Three proposed lower bounds for Pm⁴⁸⁺

In atomic units and in the continuum, 13 electrons around a fixed charge 61 have H = Σ (pᵢ²/2 − 61/rᵢ) + Σ 1/rᵢⱼ, with 78 pairs. E is the lowest energy.
Test these claims.
(a) The shells hold 2, 8, 3. Drop the repulsion within each shell, and let the lower shells screen the nucleus: E ≥ −2·61²/2 − 8·59²/8 − 3·51²/18.
(b) The shells hold 2, 8, 3. Each electron is screened by those in lower shells and by half of the others in its own, so E ≥ −2·60.5²/2 − 8·55.5²/8 − 3·50²/18.
(c) 1/rᵢⱼ ≥ 1/(rᵢ + rⱼ) ≥ (1/rᵢ + 1/rⱼ)/4 reduces the nuclear charge by 12/4, and filling shells gives E ≥ −58²·(2 + 8/4 + 3/9)/2.

Final and intermediate bounds are rounded outwards (lower ones down, upper ones up) unless marked otherwise. The gap comes from the printed bounds.

1. A trial state. For this bound, take the filling 1s² 2p⁶ 2s² 3d³, which needn't be the atom's own. Average over determinants and drop exchange. By Newton's theorem each pair repels by at most ⟨1/r⟩ of its later member, so each subshell sees a point charge Z* and can be hydrogenic. Within a nodeless one there is a further factor 1 − C(4n, 2n)/16ⁿ, at most 5/8 for 1s, 0.73 for 2p and 0.78 for 3d. Some combination of hydrogenic 1s and 2s is orthogonal to the 1s already chosen, and serves as 2s with energy at most −Z*²/8.
1s²: Z* = 61 − 5/16 = 60.6875, energy −2·60.6875²/2 ≤ −3682
2p⁶: Z* = 61 − 2 − 2.5·0.73 = 57.175, energy −6·57.175²/8 ≤ −2451
2s²: Z* = 61 − 8 − 0.5 = 52.5, energy −2·52.5²/8 ≤ −689
3d³: Z* = 61 − 10 − 0.78 = 50.22, energy −3·50.22²/18 ≤ −420
The sum gives E ≤ −7242.

2. A bound that holds. Without repulsion the levels −3721/(2n²) fill as 2, 8, 3, so E ≥ −(3721/2)·(2 + 8/4 + 3/9) = −48373/6 ≥ −8063.

3. The claims.
(a) comes to about −7635, which the bounds here don't decide. The argument fails. A point charge at the nucleus can repel more than the electron that it stands for: 1/r₁₂ ≥ 1/r₂ fails whenever electron 1 is on the far side.
(b) comes to −7158 (rounded down), and is false: the trial state lies at least 84 below it. Newton's theorem makes that the most screening, not the least, so the number is an upper bound.
(c) comes to about −7289, which the bounds here don't decide, though a numerical estimate of E, −7378 (uncertified), is below it. The argument fails. The second inequality is reversed: at the radii 1/61 and 9/61 its sides are 6.10 and 16.9.

Result: −8063 ≤ E ≤ −7242. The gap is 11.3% of the trial state's total binding, 7242.